Which operators carry a lower bound: the π and unpaired electrons of C₅²⁺ as a flat ring with equal angles and spacing 1.90 Å

C₅²⁺, as a flat ring with equal angles and spacing 1.90 Å. We keep 6 electrons in 6 localized ROHF/6-31G orbitals of the triplet, and freeze the other 22. Filled in the mean field: 1 = π(C1–C2), 2 = π(C4–C5). Half filled: 3 = sp(C3), 4 = p(C3). Empty: 5 = π*(C1–C2), 6 = π*(C4–C5).

Let a_p and b_p remove an up and a down electron from orbital p, and E_pq = a_p†a_q + b_p†b_q. Then H = Σ h_pq E_pq + ½ Σ (pq|rs) (E_pq E_rs − δ_qr E_ps) is defined by these rounded integrals, with h_pq = h_qp and (pq|rs) = (qp|rs) = (rs|pq). Any others are set to zero. That can drop small repulsion integrals, apart from their mean field, which we add to h. With that and the rounding, this H is only a model of the active space. Energies are in millihartree.
h11 = −2047, h22 = −2047, h33 = −2279, h44 = −2230, h55 = −1942, h66 = −1942, h12 = −24, h14 = −38, h15 = 27, h16 = 4, h24 = −38, h25 = −4, h26 = −27, h45 = −8, h46 = 8, h56 = 22
(11|11) = 399, (11|22) = 202, (11|33) = 209, (11|44) = 218, (11|55) = 405, (11|66) = 203, (22|22) = 399, (22|33) = 209, (22|44) = 218, (22|55) = 203, (22|66) = 405, (33|33) = 556, (33|44) = 488, (33|55) = 229, (33|66) = 229, (44|44) = 553, (44|55) = 238, (44|66) = 238, (55|55) = 423, (55|66) = 204, (66|66) = 423
(12|12) = 10, (14|14) = 13, (15|15) = 154, (16|16) = 15, (24|24) = 13, (25|25) = 15, (26|26) = 154, (34|34) = 38, (45|45) = 25, (46|46) = 25, (56|56) = 17
(11|14) = −12, (11|16) = 40, (11|24) = −10, (11|25) = 35, (11|26) = −19, (11|45) = −40, (11|56) = 10, (22|14) = −10, (22|15) = 19, (22|16) = −35, (22|24) = −12, (22|25) = −40, (22|46) = 40, (22|56) = 10, (33|12) = −11, (33|14) = 32, (33|15) = −33, (33|24) = 32, (33|26) = 33, (33|45) = 61, (33|46) = −61, (33|56) = −28, (44|12) = −8, (44|14) = 36, (44|15) = −26, (44|16) = −8, (44|24) = 36, (44|25) = 8, (44|26) = 26, (44|45) = 72, (44|46) = −72, (44|56) = −28, (55|15) = −19, (55|16) = 41, (55|24) = −8, (55|25) = 38, (55|26) = −19, (55|45) = −37, (55|46) = −9, (66|14) = −8, (66|15) = 19, (66|16) = −38, (66|25) = −41, (66|26) = 19, (66|45) = 9, (66|46) = 37
(12|15) = 28, (12|26) = −28, (12|56) = 12, (14|15) = −36, (14|45) = 11, (14|46) = −9, (14|56) = −11, (15|25) = −9, (15|26) = −8, (15|45) = −11, (15|56) = 35, (16|25) = 14, (16|26) = −9, (16|45) = −11, (24|26) = 36, (24|45) = 9, (24|46) = −11, (24|56) = −11, (25|46) = −11, (26|46) = −11, (26|56) = −35, (34|35) = 9, (34|36) = −9, (45|46) = −14, (45|56) = −8, (46|56) = 8

E₀ is the lowest energy of this finite-basis H for 6 electrons with total spin 1. ⟨H⟩ is linear in the moments γ_pq = ⟨E_pq⟩ and Γ(pq|rs) = ⟨E_pq E_rs⟩ − δ_qr γ_ps, the spin-free one- and two-electron reduced density matrices (RDMs). As H is real, we can take the state to be real, with γ_pq = γ_qp and Γ(pq|rs) = Γ(rs|pq) = Γ(qp|sr). Minimizing ⟨H⟩ over all values of the moments that meet a chosen set of necessary conditions is a semidefinite program, and gives a lower bound (the variational 2-RDM method, or bootstrap).

Our operators are the excitations E_pq, the triplet excitations M_pq = √6 b_p†a_q, the singlet pairs S_pq = b_q a_p + b_p a_q, the triplet pairs T_pq = √6 a_q a_p, the hole pairs S† and T†, and c_p = √2 a_p and c†. The square roots only clear fractions. Averaging a state over all directions of its spin leaves γ and Γ unchanged, so we always do so, for trial states too. Then γ and Γ determine the averages of our operators' products. Normal ordering gives
⟨M_pq†M_rs⟩ = 3δ_pr γ_qs − Γ(qp|rs) − 2Γ(qs|rp)
⟨S_pq†S_rs⟩ = Γ(pr|qs) + Γ(ps|qr)
For holes, add 2δ_pq w_rs + 2δ_rs w_pq − δ_ps w_rq − δ_rq w_ps to each Γ(pq|rs), where w = δ − γ.

The N-representability conditions that we impose are:
- Sum rules, two for the number of electrons and one for the total spin: Σ γ_pp = 6, Σ_r Γ(pq|rr) = 5γ_pq and Σ Γ(pq|qp) = −10.
- Box bounds: 0 ≤ γ_pp ≤ 2, 0 ≤ Γ(pp|qq) ≤ 4, and any other γ is within ±1 and Γ within ±2.
- ⟨A†A⟩ ≥ 0 for each single operator A above.
- The square O†O has ⟨O†O⟩ ≥ 0 for every real combination O of the operators in a chosen basis, so that their moment matrix ⟨A†B⟩ is positive semidefinite. It has a block for each type of operator, and the constant 1 counts as type E. Complete blocks give the P (S, T), Q (S†, T†) and G (E, M) conditions.

This H is small enough to diagonalize, so we do that first. To make a trial state, we take the main kets of the exact lowest state, and optimize and round their amplitudes. This trial state, which we don't normalize, gives an upper bound. In its kets, pq creates the singlet pair a_p†b_q† + a_q†b_p†, pp creates a_p†b_p†, and a lone p creates a_p†.
ψ = 50|11 22 3 4⟩ − 24|11 66 3 4⟩ − 24|22 55 3 4⟩ + 11|55 66 3 4⟩ + 8|11 44 3 6⟩ − 8|22 44 3 5⟩ + 6|11 46 2 3⟩ − 6|22 45 1 3⟩ − 4|11 25 3 4⟩ + 4|11 44 2 3⟩ + 4|16 22 3 4⟩ + 4|22 44 1 3⟩ − 3|11 23 4 6⟩ + 3|13 22 4 5⟩ − 3|44 55 3 6⟩ + 3|44 66 3 5⟩ + 3|45 66 1 3⟩ − 3|46 55 2 3⟩ − 2|11 45 3 6⟩ − 2|14 66 2 3⟩ − 2|16 25 3 4⟩ − 2|16 55 3 4⟩ − 2|22 46 3 5⟩ − 2|24 55 1 3⟩ + 2|25 66 3 4⟩ − |13 66 4 5⟩ − |15 26 3 4⟩ − |16 44 3 5⟩ + |23 55 4 6⟩ − |25 44 3 6⟩
Its energy is U ≈ −9148.429. The orbitals hold 1.57, 1.57, 1.00, 1.04, 0.40 and 0.40 electrons, each rounded separately. By the gap we mean U minus the lower bound, and by a gain or loss a rise or fall of the lower bound. We also use E₀ to judge our progress and decide when to stop.

We start with all 157 operators in the basis. The bound is then −9188.9, and the gap is 40.5. Adding the T1 and T2 conditions as well, ⟨O†O + OO†⟩ ≥ 0 for every cubic O, would leave 13.55. The question is which of our operators the bound needs, if we let the gap grow to a limit of about 159. Choices are made before rounding, and ties or very near ties are broken arbitrarily. Gains, losses and computed bounds follow from the rounded gaps, so a very small gain or loss shows as zero. Moments, matrix entries, weights and other diagnostics are each rounded from unrounded values, so they can disagree in the last digits, or show as zero when small. Numbers are computed in floating point unless they are called proved. Proved bounds are rounded outwards, and the windows between them come from the printed numbers. By the minimizer we mean the optimal moments, taken near their analytic centre if they aren't unique.

Leaving aside the smallest blocks:
block | operators | gap without it | gap with no other block
E | 37 | 697 | 138.3
M | 36 | 46.0 | 2254
S | 21 | 46.4 | 3071
S† | 21 | 46.7 | 3178
T | 15 | 40.9 | 9620
T† | 15 | 40.5 | 9256

The dual solution is a certificate: it writes ⟨H⟩ as the bound plus nonnegative terms, such as weighted squares. A term's slack is its value in ψ, so the slacks add up to the gap and show where the bound, or ψ, falls short. In a tight certificate, an operator's square can therefore have a large weight only if the operator nearly annihilates ψ. A certificate's split into squares isn't unique, so squares that we quote in different places can come from different splits.

These are some of the certificate's main squares:
weight | operator | slack
208 | E11 + 0.94 E55 + 0.69 E22 − 3.43 + … | 3.8
110 | E22 + 0.97 E66 + 0.29 E46 − 2.03 + … | 2.2
59 | E15 + 0.53 E51 − 0.2 E41 + 0.16 E12 + … | 1.5
59 | E26 + 0.53 E62 + 0.21 E42 − 0.15 E21 + … | 1.4
22 | S66 + 0.55 S22 − 0.34 S25 + 0.25 S46 + … | 1.3
22 | S55 + 0.55 S11 + 0.36 S16 − 0.25 S45 + … | 1.2
13 | S22† + 0.54 S66† − 0.4 S16† + 0.34 S46† + … | 0.8
13 | S11† + 0.54 S55† + 0.43 S25† + 0.36 S16† + … | 0.9
The sum E11 + E55 counts the electrons in π(C1–C2) and π*(C1–C2) together, and that number fluctuates much less than its parts: its variance is 0.047 in ψ, against 0.62 for E11 alone.
The sum E22 + E66 counts the electrons in π(C4–C5) and π*(C4–C5) together, and that number fluctuates much less than its parts: its variance is 0.047 in ψ, against 0.62 for E22 alone.
To see why E15 and E51 go together, note that E15|22 55 3 4⟩ = E51|11 22 3 4⟩. These kets have amplitudes −24 and 50 in ψ, so they cancel in E15 + 0.48 E51. Its square averages to 0.036 in ψ, against 0.37 for E15 alone.

We first remove the whole of blocks T, T†, c and c†, which leaves a gap of 40.9. We then try removing each operator in turn, and drop E13, E23, E31, E32, E33, E34, E35, E36, E43, E53, E63, M13, M23, M31, M32, M34, M35, M36, M43, M52, M53, M61, M63, S13†, S23†, S34†, S35† and S36†, which add little. That leaves a gap of 41.3. From here we remove one operator at a time. Removing an operator is like adding an infinite ε to its diagonal entry in the moment matrix. As ε grows, the bound falls at the rate Z, the operator's diagonal entry in the certificate's Gram matrix. But Z shrinks as other operators take over, at first over the range r = −Z/(dZ/dε). So Zr is a rough guide to the loss. It is usually too low, and far too low if the others can't take over fully. One extra solve gives Z and r for every operator, from the interior-point solver's Hessian on the central path at a barrier weight of gap/200. The first time, we try every removal by solving again. After that we try the four with the least Zr, five at random, and those that lost least when last tried. We take the one that loses least, and the tables show it with a random sample of the others that we tried.

Next we remove these, with the gap after each: M16 → 41.6; M25 → 41.7; M41 → 41.9; M42 → 42.2; M56 → 42.5; M65 → 42.7; S13 → 43.0; M15 → 43.3; M51 → 43.7; S23 → 44.2; M26 → 44.5; M62 → 44.8; M45 → 45.1; M46 → 45.3; M33 → 45.3.

With 72 operators left, the gap is 45.3. We try 13 removals, and show 6.
operator | Z | r | Zr | loss
E52 | 2.9 | 0.79 | 2.3 | 3.3
M21 | 1.1 | 0.80 | 0.88 | 1.2
M44 | 0.49 | 1.2 | 0.59 | 0.7
M54 | 0.62 | 1.3 | 0.81 | 0.9
S33† | 13 | 0.083 | 1.1 | 0.9
S45† | 3.9 | 0.47 | 1.8 | 1.2
We remove M44, which flips the spin in p(C3).

Next we remove these, with the gap after each: S56† → 46.6; M11 → 47.4; M21 → 48.1; S45† → 48.8; S55† → 49.4.

With 66 operators left, the gap is 49.4. We try 11 removals, and show 7.
operator | Z | r | Zr | loss
E55 | 197 | 0.39 | 77 | 798
M24 | 1.4 | 0.79 | 1.1 | 1.9
S22 | 9.0 | 0.57 | 5.1 | 4.0
S26 | 48 | 0.059 | 2.8 | 2.1
S11† | 0.93 | 0.54 | 0.50 | 1.0
S12† | 4.0 | 0.29 | 1.2 | 1.1
S22† | 15 | 0.14 | 2.1 | 0.8
We remove S22†, which puts a singlet pair into π(C4–C5).
The new minimizer has Γ(22|22) = 1.01 (1.53 in ψ) and Γ(22|24) = 0.23 (0.05 in ψ; coefficient −24 in ⟨H⟩, counting every term with this moment). For A = S22†, B = S24†, C = S46† and D = S66†,
⟨A†A⟩ = 4 − 4γ22 + 2Γ(22|22) = 0.483
⟨A†B⟩ = −2γ24 + 2Γ(22|24) = 0.298, ⟨B†B⟩ = 2 − γ22 − γ44 + Γ(22|44) + Γ(24|42) = 0.51
⟨A†C⟩ = 2Γ(24|26) = 0.003, ⟨B†C⟩ = −γ26 + Γ(24|46) + Γ(26|44) = 0.23, ⟨C†C⟩ = 2 − γ44 − γ66 + Γ(44|66) + Γ(46|64) = 0.99
⟨A†D⟩ = 2Γ(26|26) = −0.910, ⟨B†D⟩ = 2Γ(26|46) = −0.24, ⟨C†D⟩ = −2γ46 + 2Γ(46|66) = −0.70, ⟨D†D⟩ = 4 − 4γ66 + 2Γ(66|66) = 2.35
So O = A − 0.5B + 0.4C + 0.4D has ⟨O†O⟩ = −0.10, against 0.076 in ψ.

Next we remove these, with the gap after each: S66† → 50.9; S11† → 51.7; S12† → 52.4.

With 62 operators left, the gap is 52.4. We try 18 removals, and show 8.
operator | Z | r | Zr | loss
E15 | 83 | 0.30 | 25 | 53.2
M14 | 2.6 | 1.1 | 2.9 | 5.0
M22 | 1.1 | 1.3 | 1.4 | 2.6
M64 | 1.0 | 1.7 | 1.7 | 3.6
S14 | 2.2 | 0.77 | 1.7 | 4.8
S16 | 3.9 | 0.37 | 1.4 | 2.5
S33† | 9.3 | 0.10 | 0.93 | 0.9
S46† | 0.74 | 0.70 | 0.52 | 0.7
We remove S46†, which puts a singlet pair into p(C3) and π*(C4–C5).
The new minimizer has γ46 = 0.28 (0.08 in ψ; coefficient 16 in ⟨H⟩) and Γ(26|62) = −0.29 (−0.04 in ψ; coefficient 154 in ⟨H⟩). For A = S26†, B = S44†, C = S16† and D = S46†,
⟨A†A⟩ = 2 − γ22 − γ66 + Γ(22|66) + Γ(26|62) = 0.122
⟨A†B⟩ = 2Γ(24|64) = −0.016, ⟨B†B⟩ = 4 − 4γ44 + 2Γ(44|44) = 0.075
⟨A†C⟩ = −γ12 + Γ(12|66) + Γ(16|62) = −0.25, ⟨B†C⟩ = 2Γ(14|64) = −0.04, ⟨C†C⟩ = 2 − γ11 − γ66 + Γ(11|66) + Γ(16|61) = 0.69
⟨A†D⟩ = −γ24 + Γ(24|66) + Γ(26|64) = −0.12, ⟨B†D⟩ = −2γ46 + 2Γ(44|46) = −0.22, ⟨C†D⟩ = −γ14 + Γ(14|66) + Γ(16|64) = −0.11, ⟨D†D⟩ = 2 − γ44 − γ66 + Γ(44|66) + Γ(46|64) = 0.95
So O = A + B + 0.4C + 0.4D has ⟨O†O⟩ = −0.11, against 0.14 in ψ.

Next we remove S33†, which leaves a gap of 53.9.

With 60 operators left, the gap is 53.9. We try 11 removals, and show 6.
operator | Z | r | Zr | loss
E14 | 10 | 0.93 | 9.3 | 20.5
E56 | 8.6 | 0.31 | 2.7 | 6.9
M54 | 0.78 | 1.6 | 1.2 | 2.6
S15† | 20 | 0.092 | 1.8 | 1.7
S25† | 3.3 | 0.39 | 1.3 | 1.5
S44† | 2.4 | 0.31 | 0.74 | 1.1
We remove S44†, which puts a singlet pair into p(C3).
The new minimizer has Γ(24|62) = −0.33 (−0.02 in ψ; coefficient 72 in ⟨H⟩) and γ44 = 1.09 (1.04 in ψ). For A = S44†, B = S26† and C = S24†,
⟨A†A⟩ = 4 − 4γ44 + 2Γ(44|44) = 0.03
⟨A†B⟩ = 2Γ(24|64) = −0.07, ⟨B†B⟩ = 2 − γ22 − γ66 + Γ(22|66) + Γ(26|62) = 0.13
⟨A†C⟩ = −2γ24 + 2Γ(24|44) = −0.14, ⟨B†C⟩ = −γ46 + Γ(22|46) + Γ(24|62) = −0.24, ⟨C†C⟩ = 2 − γ22 − γ44 + Γ(22|44) + Γ(24|42) = 0.53
So O = A + 0.8B + 0.5C has ⟨O†O⟩ = −0.20, against 0.025 in ψ.

Next we remove these, with the gap after each: S26† → 56.1; S15† → 57.4; S25 → 58.8; S26 → 59.8; S16 → 60.6; M22 → 62.3; M54 → 63.3.

With 52 operators left, the gap is 63.3. We try 10 removals, and show 8.
operator | Z | r | Zr | loss
M64 | 0.63 | 1.9 | 1.2 | 2.1
S12 | 1.5 | 1.2 | 1.8 | 3.9
S15 | 9.3 | 0.12 | 1.1 | 2.1
S35 | 10 | 1.0 | 10 | 44.7
S66 | 8.4 | 0.88 | 7.4 | 13.2
S14† | 1.7 | 0.49 | 0.83 | 1.3
S16† | 2.0 | 0.56 | 1.1 | 2.2
S24† | 2.3 | 0.49 | 1.1 | 2.1
We remove S14†, which puts a singlet pair into π(C1–C2) and p(C3).
The new minimizer has Γ(14|61) = −0.33 (−0.05 in ψ; coefficient 0 in ⟨H⟩) and Γ(12|44) = 0.27 (0.01 in ψ; coefficient −16 in ⟨H⟩). For A = S14†, B = S16†, C = S25† and D = S24†,
⟨A†A⟩ = 2 − γ11 − γ44 + Γ(11|44) + Γ(14|41) = 0.32
⟨A†B⟩ = −γ46 + Γ(11|46) + Γ(14|61) = −0.27, ⟨B†B⟩ = 2 − γ11 − γ66 + Γ(11|66) + Γ(16|61) = 0.56
⟨A†C⟩ = Γ(12|45) + Γ(15|42) = −0.29, ⟨B†C⟩ = Γ(12|65) + Γ(15|62) = −0.26, ⟨C†C⟩ = 2 − γ22 − γ55 + Γ(22|55) + Γ(25|52) = 0.44
⟨A†D⟩ = −γ12 + Γ(12|44) + Γ(14|42) = 0.08, ⟨B†D⟩ = Γ(12|64) + Γ(14|62) = 0.22, ⟨C†D⟩ = −γ45 + Γ(22|45) + Γ(24|52) = 0.17, ⟨D†D⟩ = 2 − γ22 − γ44 + Γ(22|44) + Γ(24|42) = 0.32
So O = A + 0.9B + 0.9C − 0.8D has ⟨O†O⟩ = −0.78, against 0.90 in ψ.

Next we remove these, with the gap after each: S16† → 66.2; S24† → 66.4; S25† → 66.4; M64 → 67.4.

With 47 operators left, the gap is 67.4. We try 10 removals, and show 7.
operator | Z | r | Zr | loss
1 | 3009 | 0.025 | 75 | 1110
M12 | 1.1 | 1.1 | 1.2 | 1.6
M14 | 1.8 | 1.1 | 2.0 | 3.0
M55 | 1.6 | 1.1 | 1.8 | 2.8
S15 | 10 | 0.11 | 1.1 | 1.8
S33 | 6.5 | 1.6 | 10 | 146.0
S35 | 10 | 0.94 | 9.4 | 44.1
We remove M12, which moves an electron from π(C4–C5) to π(C1–C2) and flips its spin.
The new minimizer has Γ(12|42) = −0.21 (0.01 in ψ; coefficient 0 in ⟨H⟩) and Γ(12|44) = 0.28 (0.01 in ψ; coefficient −16 in ⟨H⟩). For A = M12, B = M14, C = M24 and D = M66,
⟨A†A⟩ = 3γ22 − 2Γ(11|22) − Γ(12|21) = 0.53
⟨A†B⟩ = 3γ24 − 2Γ(11|24) − Γ(12|41) = 0.31, ⟨B†B⟩ = 3γ44 − 2Γ(11|44) − Γ(14|41) = 1.03
⟨A†C⟩ = −3Γ(12|42) = 0.63, ⟨B†C⟩ = −2Γ(12|44) − Γ(14|42) = −0.65, ⟨C†C⟩ = 3γ44 − 2Γ(22|44) − Γ(24|42) = 1.01
⟨A†D⟩ = −Γ(12|66) − 2Γ(16|62) = −0.30, ⟨B†D⟩ = −Γ(14|66) − 2Γ(16|64) = 0.44, ⟨C†D⟩ = −Γ(24|66) − 2Γ(26|64) = 0.04, ⟨D†D⟩ = 3γ66 − 3Γ(66|66) = 0.64
So O = A − 0.8B − 0.8C + 0.6D has ⟨O†O⟩ = −1.1, against 2.0 in ψ.

Next we remove these, with the gap after each: M55 → 70.9; M24 → 72.2; M14 → 72.3; M66 → 72.3.

With 42 operators left, the gap is 72.3. We try 11 removals, and show 5.
operator | Z | r | Zr | loss
E56 | 13 | 0.95 | 12 | 46.9
S12 | 1.5 | 1.8 | 2.7 | 5.1
S15 | 11 | 0.13 | 1.4 | 3.8
S22 | 3.2 | 1.1 | 3.5 | 8.3
S24 | 4.2 | 1.0 | 4.2 | 8.0
We remove S15, which takes a singlet pair from π(C1–C2) and π*(C1–C2). That makes E15 matter more: its loss rises from 169.7 to 259.
The new minimizer has Γ(12|52) = −0.37 (0.00 in ψ; coefficient 0 in ⟨H⟩), Γ(15|51) = −0.26 (−0.04 in ψ; coefficient 154 in ⟨H⟩), Γ(12|54) = 0.27 (0.00 in ψ; coefficient 0 in ⟨H⟩), Γ(11|55) = 0.26, Γ(14|52) = 0.24, Γ(22|22) = 1.11, Γ(22|24) = 0.19, Γ(22|44) = 1.49 and Γ(24|42) = −0.56. For O = S15 − 0.4 S24 + 0.3 S22,
⟨O†O⟩ = [Γ(11|55) + Γ(15|51)] + 0.16[Γ(22|44) + Γ(24|42)] + 0.18Γ(22|22) − 0.8[Γ(12|54) + Γ(14|52)] + 1.2Γ(12|52) − 0.48Γ(22|24) = 0.00 + 0.15 + 0.20 − 0.41 − 0.44 − 0.09 = −0.59, against 0.41 in ψ.

With 41 operators left, the gap is 76.1. We try 10 removals, and show 6.
operator | Z | r | Zr | loss
E26 | 117 | 1.8 | 211 | 259
E41 | 12 | 1.1 | 13 | 31.4
S11 | 3.2 | 1.1 | 3.5 | 7.5
S12 | 1.7 | 1.6 | 2.7 | 5.3
S22 | 3.2 | 1.1 | 3.5 | 7.5
S33 | 8.3 | 1.3 | 11 | 145.7
We remove S12, which takes a singlet pair from π(C1–C2) and π(C4–C5).
The new minimizer has Γ(14|24) = 0.34 (0.00 in ψ; coefficient 0 in ⟨H⟩), Γ(11|22) = 2.23, Γ(12|21) = −0.78, Γ(14|25) = 0.29, Γ(15|24) = 0.20, Γ(44|44) = 0.14, Γ(44|45) = −0.14, Γ(44|55) = 0.55 and Γ(45|54) = 0.06. For O = S44 − 0.6 S12 + 0.6 S45,
⟨O†O⟩ = 2Γ(44|44) + 0.36[Γ(11|22) + Γ(12|21)] + 0.36[Γ(44|55) + Γ(45|54)] − 2.4Γ(14|24) + 2.4Γ(44|45) − 0.72[Γ(14|25) + Γ(15|24)] = 0.28 + 0.52 + 0.22 − 0.82 − 0.34 − 0.35 = −0.49, against 0.52 in ψ.

With 40 operators left, the gap is 81.4. We try 11 removals, and show 7.
operator | Z | r | Zr | loss
E44 | 16 | 0.13 | 2.1 | 61.0
E51 | 44 | 2.2 | 97 | 185.4
E55 | 203 | 0.75 | 152 | 1513
E64 | 5.3 | 1.2 | 6.4 | 27.9
S14 | 5.0 | 1.0 | 5.0 | 8.2
S22 | 3.3 | 1.2 | 4.0 | 10.6
S45 | 5.5 | 0.84 | 4.6 | 37.6
We remove S14, which takes a singlet pair from π(C1–C2) and p(C3).
The new minimizer has Γ(16|46) = −0.38 (0.00 in ψ; coefficient 0 in ⟨H⟩), Γ(12|42) = −0.43 (0.01 in ψ; coefficient 0 in ⟨H⟩), Γ(22|22) = 0.92 (1.53 in ψ), Γ(11|44) = 1.37, Γ(14|41) = −0.36, Γ(26|26) = −0.41 and Γ(66|66) = 0.26. For O = S66 + 0.8 S14 + 0.6 S22,
⟨O†O⟩ = 2Γ(66|66) + 0.64[Γ(11|44) + Γ(14|41)] + 0.72Γ(22|22) + 3.2Γ(16|46) + 2.4Γ(26|26) + 1.92Γ(12|42) = 0.52 + 0.65 + 0.66 − 1.22 − 0.98 − 0.83 = −1.20, against 0.63 in ψ.

With 39 operators left, the gap is 89.6. We try 11 removals, and show 6.
operator | Z | r | Zr | loss
E11 | 219 | 0.80 | 175 | 2052
E14 | 16 | 1.2 | 19 | 73.5
E44 | 21 | 0.16 | 3.4 | 109.9
E56 | 13 | 0.89 | 12 | 40.4
S45 | 4.1 | 1.1 | 4.5 | 36.4
S56 | 7.2 | 0.67 | 4.8 | 6.6
We remove S56, which takes a singlet pair from π*(C1–C2) and π*(C4–C5).
The new minimizer has Γ(25|46) = 0.53 (0.01 in ψ; coefficient −22 in ⟨H⟩) and Γ(56|65) = −0.32 (−0.07 in ψ; coefficient 17 in ⟨H⟩). For A = S56, B = S24 and C = S46,
⟨A†A⟩ = Γ(55|66) + Γ(56|65) = 0
⟨A†B⟩ = Γ(25|46) + Γ(26|45) = 0.66, ⟨B†B⟩ = Γ(22|44) + Γ(24|42) = 0.97
⟨A†C⟩ = Γ(45|66) + Γ(46|65) = −0.29, ⟨B†C⟩ = Γ(24|46) + Γ(26|44) = 0.60, ⟨C†C⟩ = Γ(44|66) + Γ(46|64) = 0.90
So O = A − 0.6B + 0.5C has ⟨O†O⟩ = −0.87, against 0.28 in ψ.

Next we remove these, with the gap after each: S66 → 101.2; S22 → 107.3; S55 → 116.9; S24 → 119.6; S11 → 139.2.

Every removal that we try now would take the gap past our limit, so we stop. A check of all the removals shows that the cheapest, of S45, would raise it to 173.0. We end with these 33 operators, for which the bound is −9287.6 and the gap is 139.2:
Block E: all but E13, E23, E31, E32, E33, E34, E35, E36, E43, E53 and E63
Block S: S33, S34, S35, S36, S44, S45, S46

Losses don't add. Two operators that can stand in for each other lose more together than the sum, and two that need each other lose less. We try a random 40 of the 414 pairs that share an orbital or a block. These are the three that lose most relative to the sum, the two that lose least, and three more at random:
A | B | without A | without B | without both
1 | E11 | 1119 | 2090 | 2191
E12 | E24 | 48.7 | 71.3 | 132.5
E15 | E64 | 522 | 85.2 | 622
E24 | E44 | 71.3 | 165 | 227
E24 | E64 | 71.3 | 85.2 | 268
E24 | E65 | 71.3 | 47.2 | 196
E44 | E64 | 165 | 85.2 | 250
E56 | E65 | 47.2 | 47.2 | 1283

The sum-of-squares certificate for the conditions that we chose, rounded to rational numbers and verified in exact arithmetic, proves E₀ ≥ −9287.6. These are some of its main squares:
weight | operator | slack
232 | E22 + 0.91 E66 + 0.53 E11 − 2.99 + … | 5
167 | E11 + 0.91 E55 − 0.3 E45 − 1.96 + … | 4
123 | E15 + 0.61 E51 − 0.2 E41 + 0.17 E56 + … | 5
122 | E26 + 0.61 E62 + 0.2 E42 − 0.17 E65 + … | 5
35 | E44 + 0.45 E45 − 0.45 E46 − 0.69 + … | 5
14 | S35 + 0.64 S34 | 2
The sum E22 + E66 counts the electrons in π(C4–C5) and π*(C4–C5) together, and that number fluctuates much less than its parts: its variance is 0.047 in ψ, against 0.59 for E66 alone.

With the trial state, we have proved −9287.6 ≤ E₀ ≤ −9148.4, a window of 139.2. Our earlier diagonalization gave E₀ ≈ −9155.7, so the lower bound is off by 131.9 and the upper by 7.3.